OHe⁹⁺ at a bond length of 2, lowest δ state: a moment bootstrap for the energy, and which identities to add

An electron moves around two fixed nuclei on the z axis: A, of charge 8, at z = −1, and B, of charge 2, at z = 1. Its distances are a from A and b from B. E is the lowest level with angular momentum 2 about the z axis. In atomic units, without the constant Coulomb energy between A and B,
  H = −∇²/2 + V, with V = −8/a − 2/b.
A large variational calculation gives E ≈ −4.45368 (computed), and the continuum for this symmetry starts at 0. The task is to prove a lower bound without a basis set.

Use the prolate spheroidal coordinates λ = (a + b)/2 and μ = (a − b)/2, and let p = λ² − μ², so that λ ≥ 1, −1 ≤ μ ≤ 1 and V = 6μ/p − 10λ/p. The lowest state is unique and has no nodes beyond those that its symmetry forces, so it is χ times a function of λ and μ, where χ = (x + iy)². As ∇²χ = 0, ∇²(χf) = χΔf, where Δf = ∇²f + 2∇χ·∇f/χ. Then
  |∇λ|² = (λ² − 1)/p, |∇μ|² = (1 − μ²)/p, ∇λ·∇μ = 0, Δλ = 6λ/p, Δμ = −6μ/p.

Let ψ be the lowest state, ⟨X⟩ the mean of X with weight |ψ|², and g = ∇ ln(ψ/χ). For any function f, ⟨f(H − E)⟩ = 0, which after integrating by parts reads
  ⟨f|g|²/2 + f(V − E) − Δf/4⟩ = 0.
For any vector field Y, integrating by parts gives
  ⟨Y·g + div Y/2⟩ = 0,
where div includes the weight |χ|², so that div(h∇v) = ∇h·∇v + hΔv. Here Y and ∇f must stay bounded near the charges, have no jumps, and grow at most like a power, so that no boundary term is left. The bootstrap keeps a few of these identities, forgets that they come from a wave function, and allows any probability distribution of the configuration and of g that satisfies them. The bound is the lowest energy of any allowed distribution. An identity that this distribution already satisfies can't improve it alone. One that it violates may not either, if other distributions tie with it. To prove a bound, add the identities with multipliers, so that f and Y become sums. Completing the square in g gives
  ⟨f(V − E) − Δf/4 + div Y/2 − |Y|²/(2f)⟩ ≤ 0, provided that f ≥ 0.
So if the function in these brackets is nowhere negative with E₀ in place of E, then (E − E₀)⟨f⟩ ≥ 0, and E ≥ E₀. “Proved” means that this was verified rigorously for all configurations by Bernstein subdivision. Proved bounds are rounded down, and the gaps and their percentages come from the bounds and E as printed. Limits are for ε → 0⁺, and a vanishing probability can still add to a mean that is large there. The distributions are rounded, so they meet even the kept identities only to within about 3% of their terms.

Each round scans a list of 29 simple identities for single additions, taking each f with its matching Y. It also looks for groups, by adding all the identities up to some degree and, if they gain, dropping the least useful in turn. It sets aside additions that gain too little, are numerically doubtful, or would bring more than 6 new identities or 17 in all. Of the rest it keeps the one with the largest estimate of ln(old gap/new gap)/(n + 1), even if another has a better bound. Here n is the number of identities added, and the gap is to the computed E. Any other additions shown are picked afterwards, and only if their bounds are worse and don't nearly tie. The tests on the distributions also come afterwards, and play no part in the choice.

Start with (1) and (2):
  (1) f = 1: ⟨|g|²⟩/2 + 6⟨μ/p⟩ − 10⟨λ/p⟩ − E = 0.
  (2) Y = ∇λ: ⟨∇λ·g⟩ + 3⟨λ/p⟩ = 0.
With f = 1 and Y = 5.34∇λ, E ≥ −14.3 is proved, which leaves a gap of 9.8 to the computed E.
The allowed distribution with the lowest energy is about this one (computed), which no wave function has:
  probability 1 at λ = 1/ε + 1, μ = 0 (far away, in the midplane), with g = −5.34∇λ
  probability 3.6ε at λ = 1, μ = ε − 1 (at A), with g = −5.34∇λ

Round 1. Some of the candidate identities, tested on this distribution with E = −14.3:
  (3) Y = ∇μ: ⟨∇μ·g⟩ − 3⟨μ/p⟩ = 0.
    Here the left side is 0 + 5.40 ≈ 5.40.
  (4) Y = μ∇μ: ⟨μ∇μ·g⟩ + ⟨1/p⟩/2 − 7⟨μ²/p⟩/2 = 0.
    Here the left side is 0 + 0.90 − 6.30 ≈ −5.40.
  (5) Y = λ∇μ: ⟨λ∇μ·g⟩ − 3⟨λμ/p⟩ = 0.
    Here the left side is 0 + 5.40 ≈ 5.40.
  (6) f = λ: ⟨λ|g|²⟩/2 − 3⟨λ/p⟩/2 − 10⟨λ²/p⟩ + 6⟨λμ/p⟩ − E⟨λ⟩ = 0.
    Here the left side tends to +∞.
  (7) Y = λ∇λ: ⟨λ∇λ·g⟩ + 7⟨λ²/p⟩/2 − ⟨1/p⟩/2 = 0.
    Here the left side tends to −∞.
  (8) f = μ: ⟨μ|g|²⟩/2 + 3⟨μ/p⟩/2 − 10⟨λμ/p⟩ + 6⟨μ²/p⟩ − E⟨μ⟩ = 0.
    Here the left side is 0 − 2.7 + 18.0 + 10.8 + 0 ≈ 26.1.
  (9) Y = μ∇λ: ⟨μ∇λ·g⟩ + 3⟨λμ/p⟩ = 0.
    Here the left side is 0 − 5.40 ≈ −5.40.
Adding identities to those kept so far would give (computed):
  (3): E ≥ −5.6
  (4): E ≥ −5.0
  (5): E ≥ −7.7
  (6) and (7): E ≥ −11.7
  (8) and (9): E ≥ −13.0
Keep (4). With f = 1 and Y = 3.1∇λ − 3.3μ∇μ, E ≥ −5 is proved, which leaves a gap of 0.55.
The allowed distribution with the lowest energy is about this one (computed), which no wave function has:
  probability 1 at λ = 1.6, μ = −0.6 (1.0 from A), with g = −3.1∇λ − 1.98∇μ

Round 2. Some of the candidate identities, tested on this distribution with E = −5:
  (5) as above.
    Here the left side is −0.92 + 1.31 ≈ 0.39.
  (8) as above.
    Here the left side is −2.39 − 0.41 + 4.36 + 0.98 − 3.00 ≈ −0.46.
  (9) as above.
    Here the left side is 1.32 − 1.31 ≈ 0.01.
  (3) as above.
    Here the left side is −0.576 + 0.818 ≈ 0.242.
Adding identities to those kept so far would give (computed):
  (5): E ≥ −4.77
  (8) and (9): E ≥ −4.76
  (3): E ≥ −4.53
Keep (3). With f = 1 and Y = 2.86∇λ + (2.08 − 0.61μ)∇μ, E ≥ −4.528 is proved, which leaves a gap of 0.074.
The allowed distribution with the lowest energy is about this one (computed), which no wave function has:
  probability 0.953 at λ = 1.65, μ = −0.6 (1.1 from A), with g = −2.86∇λ − 2.45∇μ
  probability 0.047 at λ = 1.66, μ = 1 (on the axis, 0.66 from B), with g = −2.86∇λ − 1.47∇μ

Round 3. Some of the candidate identities, tested on this distribution with E = −4.528:
  (10) Y = μ²∇λ: ⟨μ²∇λ·g⟩ + 3⟨λμ²/p⟩ = 0.
    Here the left side is −0.850 + 0.852 ≈ 0.002.
  (11) f = μ²: ⟨μ²|g|²⟩/2 − ⟨1/p⟩/2 + 7⟨μ²/p⟩/2 − 10⟨λμ²/p⟩ + 6⟨μ³/p⟩ − E⟨μ²⟩ = 0.
    Here the left side is 1.49 − 0.22 + 0.60 − 2.84 − 0.36 + 1.77 ≈ 0.44.
  (12) Y = μ²∇μ: ⟨μ²∇μ·g⟩ + ⟨μ/p⟩ − 4⟨μ³/p⟩ = 0.
    Here the left side is −0.228 − 0.215 + 0.241 ≈ −0.202.
Adding identities to those kept so far would give (computed):
  (10): no gain (meaning under about 1% of what is left to gain)
  (10) and (11): E ≥ −4.488
  (12): E ≥ −4.485
Keep (12). With f = 1 and Y = 2.84∇λ + (2.21 − 0.555μ − 0.21μ²)∇μ, E ≥ −4.485 is proved, which leaves a gap of 0.031.
The allowed distribution with the lowest energy is about this one (computed), which no wave function has:
  probability 0.875 at λ = 1.66, μ = −0.47 (1.2 from A), with g = −2.84∇λ − 2.42∇μ
  probability 0.11 at λ = 1.66, μ = −1 (on the axis, 0.66 from A), with g = −2.84∇λ − 2.56∇μ
  probability 0.015 at λ = 1.7, μ = 1 (on the axis, 0.70 from B), with g = −2.84∇λ − 1.45∇μ

Round 4. Some of the candidate identities, tested on this distribution with E = −4.485:
  (5) as above.
    Here the left side is −1.08 + 1.08 ≈ 0.00.
  (8) as above.
    Here the left side is −1.90 − 0.33 + 3.60 + 0.88 − 2.27 ≈ −0.02.
  (9) as above.
    Here the left side is 1.08 − 1.08 ≈ 0.00.
  (13) Y = μ³∇μ: ⟨μ³∇μ·g⟩ + 3⟨μ²/p⟩/2 − 9⟨μ⁴/p⟩/2 = 0.
    Here the left side is 0.068 + 0.220 − 0.393 ≈ −0.105.
  (14) Y = λμ∇μ: ⟨λμ∇μ·g⟩ + ⟨λ/p⟩/2 − 7⟨λμ²/p⟩/2 = 0.
    Here the left side is 0.508 + 0.345 − 0.854 ≈ −0.001.
  (6) as above.
    Here the left side is 6.2 − 1.0 − 11.5 − 2.2 + 7.4 ≈ −1.1.
  (7) as above.
    Here the left side is −3.45 + 4.01 − 0.21 ≈ 0.35.
Adding identities to those kept so far would give (computed):
  (5): no gain
  (8) and (9): E ≥ −4.481
  (13): E ≥ −4.477
  (14): no gain
  (6) and (7): no gain
Keep (13). With f = 1 and Y = 2.84∇λ + (2.26 − 0.481μ − 0.26μ² − 0.08μ³)∇μ, E ≥ −4.478 is proved, which leaves a gap of 0.024.
The allowed distribution with the lowest energy is about this one (computed), which no wave function has:
  probability 0.547 at λ = 1.66, μ = −0.74 (0.92 from A), with g = −2.84∇λ − 2.51∇μ
  probability 0.45 at λ = 1.66, μ = −0.24 (1.4 from A), with g = −2.84∇λ − 2.36∇μ
  probability 0.003 at λ = 1.7, μ = 1 (on the axis, 0.70 from B), with g = −2.84∇λ − 1.44∇μ

Round 5. Some of the candidate identities, tested on this distribution with E = −4.478:
  (9) as above.
    Here the left side is 1.11 − 1.10 ≈ 0.01.
  (6) as above.
    Here the left side is 6.2 − 1.0 − 11.5 − 2.2 + 7.4 ≈ −1.1.
  (5) as above.
    Here the left side is −1.08 + 1.10 ≈ 0.02.
  (7) as above.
    Here the left side is −3.45 + 4.01 − 0.21 ≈ 0.35.
  (8) as above.
    Here the left side is −1.94 − 0.33 + 3.68 + 0.88 − 2.28 ≈ 0.01.
Adding identities to those kept so far would give (computed):
  (9): no gain
  (5), (6) and (7): E ≥ −4.4701
  (8) and (9): no gain
  (5): no gain
Keep (5), (6) and (7). Leaving one of them out would give, for example (computed):
  (5) and (6) alone: no gain
  (6) and (7) alone: E ≥ −4.4767
With f = 1 + 0.368λ and Y = (2.929 + 1.1λ)∇λ + (2.13 + 0.9λ − 0.838μ − 0.53μ² − 0.2μ³)∇μ, E ≥ −4.4707 is proved, which leaves a gap of 0.017.
The allowed distribution with the lowest energy is about this one (computed), which no wave function has:
  probability 0.543 at λ = 1.63, μ = −0.74 (0.89 from A), with g = −2.95∇λ − 2.51∇μ
  probability 0.44 at λ = 1.6, μ = −0.24 (1.4 from A), with g = −2.95∇λ − 2.36∇μ
  probability 0.017 at λ = 3.2, μ = 1 (on the axis, 2.2 from B), with g = −2.96∇λ − 1.58∇μ
  probability 0.1ε at λ = 1/ε + 1, μ = 1 (far away, on the axis, on the side of B), with g = −2.99∇λ − 2.45∇μ

Round 6. Some of the candidate identities, tested on this distribution with E = −4.4707:
  (8) as above.
    Here the left side is −1.97 − 0.35 + 3.72 + 0.92 − 2.19 ≈ 0.13.
  (9) as above.
    Here the left side is 1.08 − 1.12 ≈ −0.04.
  (14) as above.
    Here the left side is 0.503 + 0.353 − 0.882 ≈ −0.026.
  (15) f = λ²: ⟨λ²|g|²⟩/2 + ⟨1/p⟩/2 − 7⟨λ²/p⟩/2 − 10⟨λ³/p⟩ + 6⟨λ²μ/p⟩ − E⟨λ²⟩ = 0.
    Here the left side tends to +∞.
  (16) Y = λ²∇λ: ⟨λ²∇λ·g⟩ + 4⟨λ³/p⟩ − ⟨λ/p⟩ = 0.
    Here the left side tends to −∞.
Adding identities to those kept so far would give (computed):
  (8) and (9): E ≥ −4.4689
  (14): E ≥ −4.4689
  (9): E ≥ −4.4689
  (15) and (16): E ≥ −4.4555
Keep (15) and (16). Leaving one of them out would give, for example (computed):
  (15) alone: E ≥ −4.4561
With f = 1 − 0.014λ + 0.0037λ² and Y = (2.6696 + 0.096λ − 0.011λ²)∇λ + (2.2306 − 0.4682μ − 0.253μ² − 0.082μ³)∇μ, E ≥ −4.45559 is proved, which leaves a gap of 0.0019.
The allowed distribution with the lowest energy is about this one (computed), which no wave function has:
  probability 0.423 at λ = 1.6, μ = −0.24 (1.4 from A), with g = −2.83∇λ − 2.36∇μ
  probability 0.31 at λ = 2.36, μ = −0.74 (1.6 from A), with g = −2.87∇λ − 2.5∇μ
  probability 0.26 at λ = 1.37, μ = −0.73 (0.64 from A), with g = −2.81∇λ − 2.5∇μ
  probability 0.007 at λ = 2.2, μ = 1 (on the axis, 1.2 from B), with g = −2.86∇λ − 1.45∇μ
  probability 0.0066ε² at λ = 1/ε + 1, μ = 1 (far away, on the axis, on the side of B), with g = 2.97∇λ

Round 7. Some of the candidate identities, tested on this distribution with E = −4.45559:
  (10) as above.
    Here the left side is −0.760 + 0.722 ≈ −0.038.
  (9) as above.
    Here the left side is 1.11 − 1.09 ≈ 0.02.
  (17) f = μ³: ⟨μ³|g|²⟩/2 − 3⟨μ/p⟩/2 + 6⟨μ³/p⟩ − 10⟨λμ³/p⟩ + 6⟨μ⁴/p⟩ − E⟨μ³⟩ = 0.
    Here the left side is −0.87 + 0.34 − 0.60 + 1.62 + 0.45 − 1.01 ≈ −0.07.
  (18) Y = μ³∇λ: ⟨μ³∇λ·g⟩ + 3⟨λμ³/p⟩ = 0.
    Here the left side is 0.504 − 0.486 ≈ 0.018.
Adding identities to those kept so far would give (computed):
  (10): E ≥ −4.45531
  (9): E ≥ −4.45545
  (17) and (18): E ≥ −4.45509
Keep (17) and (18). Leaving one of them out would give, for example (computed):
  (18) alone: no gain
  (17) alone: E ≥ −4.45549
With f = 1 − 0.0148λ + 0.0041λ² − 0.0704μ³ and Y = (2.6616 + 0.102λ − 0.012λ² − 0.2μ³)∇λ + (2.2345 − 0.4526μ − 0.342μ² − 0.253μ³)∇μ, E ≥ −4.45515 is proved, which leaves a gap of 0.0015.
The allowed distribution with the lowest energy is about this one (computed), which no wave function has:
  probability 0.389 at λ = 1.52, μ = −0.27 (1.3 from A), with g = −2.83∇λ − 2.36∇μ
  probability 0.32 at λ = 2.3, μ = −0.7 (1.6 from A), with g = −2.87∇λ − 2.44∇μ
  probability 0.23 at λ = 1.39, μ = −0.76 (0.63 from A), with g = −2.82∇λ − 2.45∇μ
  probability 0.039 at λ = 2.2, μ = −0.3 (1.9 from A), with g = −2.86∇λ − 2.37∇μ
  probability 0.022 at λ = 2.21, μ = 0.64 (1.6 from B), with g = −2.87∇λ − 1.79∇μ
  probability 0.004ε² at λ = 1/ε + 1, μ = 0 (far away, in the midplane), with g = 2.93∇λ

Round 8. Some of the candidate identities, tested on this distribution with E = −4.45515:
  (19) Y = λ²∇μ: ⟨λ²∇μ·g⟩ − 3⟨λ²μ/p⟩ = 0.
    Here the left side is −1.77 + 1.80 ≈ 0.03.
  (20) f = λ³: ⟨λ³|g|²⟩/2 + 3⟨λ/p⟩/2 − 6⟨λ³/p⟩ − 10⟨λ⁴/p⟩ + 6⟨λ³μ/p⟩ − E⟨λ³⟩ = 0.
    Here the left side tends to +∞.
  (21) Y = λ³∇λ: ⟨λ³∇λ·g⟩ + 9⟨λ⁴/p⟩/2 − 3⟨λ²/p⟩/2 = 0.
    Here the left side tends to +∞.
  (9) as above.
    Here the left side is 1.08 − 1.07 ≈ 0.01.
  (22) Y = λ³∇μ: ⟨λ³∇μ·g⟩ − 3⟨λ³μ/p⟩ = 0.
    Here the left side is −3.06 + 3.21 ≈ 0.15.
  (11) as above.
    Here the left side is 1.26 − 0.21 + 0.51 − 2.37 − 0.60 + 1.47 ≈ 0.06.
  (10) as above.
    Here the left side is −0.738 + 0.710 ≈ −0.028.
Adding identities to those kept so far would give (computed):
  (19): E ≥ −4.45501
  (9): no gain
  (10) and (11): E ≥ −4.45483
  (19), (20), (21) and (22): E ≥ −4.45439
Keep (19), (20), (21) and (22). Leaving one of them out would give, for example (computed):
  (19), (20) and (21) alone: E ≥ −4.45485
  (19), (20) and (22) alone: E ≥ −4.45501
With f = 1 + 0.6216λ − 0.2891λ² + 0.0419λ³ − 0.07μ³ and Y = (2.87118 + 1.734λ − 0.824λ² + 0.125λ³ − 0.2μ³)∇λ + (2.1783 + 1.52λ − 0.6558μ − 0.7λ² − 0.4502μ² + 0.1λ³ − 0.286μ³)∇μ, E ≥ −4.45441 is proved, which leaves a gap of 0.00073.

With 17 identities, the gap is 0.0074% of the first one, and 0.016% of the binding energy.